Band minimum with Rashba spin–orbit coupling and a Zeeman term, in an oblique lattice with plane group p1

A spin-½ particle in the infinite plane has H = p² + 0.6 p₁σy − 0.6 p₂σx + 0.2 σz + V, where p₁ and p₂ are the components of −i∇ along ∇x and across it (on the side of ∇y), and

V = −0.5 C₁ + 0.2 C₂ − 0.3 C₃
C₁ = cos x
C₂ = sin y
C₃ = cos(x − y)

The coordinates are the phases bᵢ·r of the cell's reciprocal basis, so ∇² = ∂x² + 0.5∂x∂y + 1.25∂y², with energies in units of ħ²b₁²/2m. Reciprocal vectors G = (h, j) have integer entries, and |G|² = h² + 0.5hj + 1.25j². Bound its least energy E₁ over all Bloch vectors. Γ is the point k = 0.

Bounds are rounded outwards (lower ones down, upper ones up), and squared distances are rounded up. Percentages come from the printed numbers.

Term by term V ≥ −(0.5×1 + 0.2×1 + 0.3×1) = −1, and subdividing the cell proves V ≥ v = −0.885. First bound E₀, the least energy of p² + V, whose eigenfunction is positive and so fully symmetric.

function | t = p² | mean square
f₁ = 1 | 0 | 1
f₂ = cos x | 1 | 1/2
f₃ = cos y | 1.25 | 1/2
f₄ = sin y | 1.25 | 1/2
f₅ = cos(x − y) | 1.75 | 1/2
f₆ = sin(x − y) | 1.75 | 1/2
f₇ = sin(x + y) | 2.75 | 1/2
f₈ = cos 2x | 4 | 1/2
f₉ = cos(2x − y) | 4.25 | 1/2

C₁f₁ = f₂
C₂f₁ = f₄
C₃f₁ = f₅
Vf₁ = −0.5 f₂ + 0.2 f₄ − 0.3 f₅
C₁f₂ = (1/2) f₁ + (1/2) f₈
C₂f₂ = −(1/2) f₆ + (1/2) f₇
C₃f₂ = (1/2) f₃ + (1/2) f₉
Vf₂ = −0.25 f₁ − 0.15 f₃ − 0.1 f₆ + 0.1 f₇ − 0.25 f₈ − 0.15 f₉

Orthogonal to f₁ and f₂, p² + V ≥ t + v ≥ 1 − 0.885 = 0.115. So E = −0.192 is a lower bound if the Schur complement of p² + V − E on f₁ and f₂ is nonnegative. Each other function lowers that by at most the product of its couplings over t + v − E, which leaves [[a, b], [b, c]], with
a = 0.192 − 0.02/0.557 − 0.045/1.057 ≥ 0.1135
c = 0.596 − 0.01125/0.557 − 0.005/1.057 − 0.005/2.057 − 0.03125/3.307 − 0.01125/3.557 ≥ 0.556
b = −0.25
As a > 0 and ac ≥ b², E₀ ≥ −0.192. From above, f₁ + u f₂ has energy (−0.5 u + 0.5 u²)/(1 + 0.5 u²), and u = 0.45 gives E₀ ≤ −0.112. More functions give −0.1569 ≤ E₀ ≤ −0.1568.

Without V the least energy is min [p² − √(0.36 p² + 0.04)] = −0.2, so E₁ ≥ −1.085. Multiplying the minimizing spinor plane wave by that eigenfunction gives E₁ ≤ E₀ − 0.2 ≤ −0.356. Completing squares, H = (p₁ + 0.3σy)² + (p₂ − 0.3σx)² − 0.18 + 0.2σz + V. A gauge field, even a matrix one, can't bring the kinetic energy below that of the spinor's modulus, so this diamagnetic inequality gives E₁ ≥ E₀ − 0.18 − 0.2 ≥ −0.537. Or give a share s of p² to the spin terms and the rest to V, and add the two parts' least energies. These rows include the best of s = 0.1, 0.2, …, 0.9:

s | spin part ≥ | lattice part ≥ | E₁ ≥
0.2 | −0.473 | −0.191 | −0.664
0.4 | −0.270 | −0.241 | −0.511
0.6 | −0.217 | −0.320 | −0.537

The zone is a polygon with corners (23/38, −8/19), (15/38, 8/19), (15/38, −11/19), (−15/38, 11/19), (−15/38, −8/19) and (−23/38, 8/19). Keep 82 spinor waves, and use H ≥ p² − 0.6 |p| − 1.085 on the rest, with |p| ≥ |G| − max |k|, in a Schur complement at energy 0.5, to get a lower matrix. Cut the domain into cells, and let μ be the lower matrix's least eigenvalue at k, which is at most the lowest band there. For any point c, μ − |k − c|² is concave in k, so its least value at the corners bounds the whole cell. With rounded entries, eight triangles give E₁ ≥ −0.584:

corners | μ there | c | squared distance to c | least difference
(0, 0), (−15/38, −8/19), (−23/38, 8/19) | −0.395, −0.328, −0.318 | (−0.39, −0.01) | 0.155, 0.213, 0.233 | −0.551
(0, 0), (−15/38, 11/19), (−23/38, 8/19) | −0.395, −0.328, −0.318 | (−0.21, 0.23) | 0.087, 0.155, 0.165 | −0.483
(2/19, 3/38), (−15/38, 11/19), (0, 0) | −0.392, −0.328, −0.395 | (−0.17, 0.25) | 0.089, 0.149, 0.086 | −0.481
(2/19, 3/38), (15/38, 8/19), (−15/38, 11/19) | −0.392, −0.318, −0.328 | (−0.01, 0.37) | 0.103, 0.178, 0.163 | −0.496
(23/38, −8/19), (−15/38, −8/19), (0, 0) | −0.328, −0.328, −0.395 | (0.1, −0.39) | 0.249, 0.254, 0.181 | −0.582
(23/38, −8/19), (2/19, 3/38), (0, 0) | −0.328, −0.392, −0.395 | (0.26, −0.18) | 0.151, 0.088, 0.085 | −0.480
(23/38, −8/19), (15/38, −11/19), (−15/38, −8/19) | −0.328, −0.318, −0.328 | (0.11, −0.42) | 0.246, 0.091, 0.256 | −0.584
(23/38, −8/19), (15/38, 8/19), (2/19, 3/38) | −0.328, −0.318, −0.392 | (0.49, −0.01) | 0.201, 0.221, 0.141 | −0.539

Ritz's value at about (−0.021, −0.016), found by the bisection below, gives E₁ ≤ −0.394608. The slack is the distance to the best upper bound, as a share of E₀ − E₁ ≈ 0.238. Now bisect the worst cell repeatedly, each half keeping its parent's bound if that is better. Here the corner values and distances aren't rounded.

method | E₁ ≥ | slack | time
diamagnetic | −0.537 | 60% | –
sharing, s = 0.4 | −0.511 | 49% | –
four triangles | −0.783 | 163% | 28 ms
eight triangles | −0.579 | 77% | 71 ms
30 triangles | −0.426 | 13% | 0.3 s
120 triangles | −0.3968 | 0.92% | 1.3 s
500 triangles | −0.394610 | 0.00084% | 5.5 s

So −0.394610 ≤ E₁ ≤ −0.394608. At Γ the band is at least −0.394538, so the minimum isn't there. The spin terms gain between 1.18 and 1.19 times what they do without V. At other couplings:

spin–orbit terms times | E₀ − E₁ | without V | a near-best k
0.5 | [0.208, 0.209] | 0.200 | (−0.0008, −0.0008)
1 | [0.237, 0.238] | 0.200 | (−0.02, −0.02)
1.5 | [0.355, 0.356] | 0.252 | (−0.40, −0.26)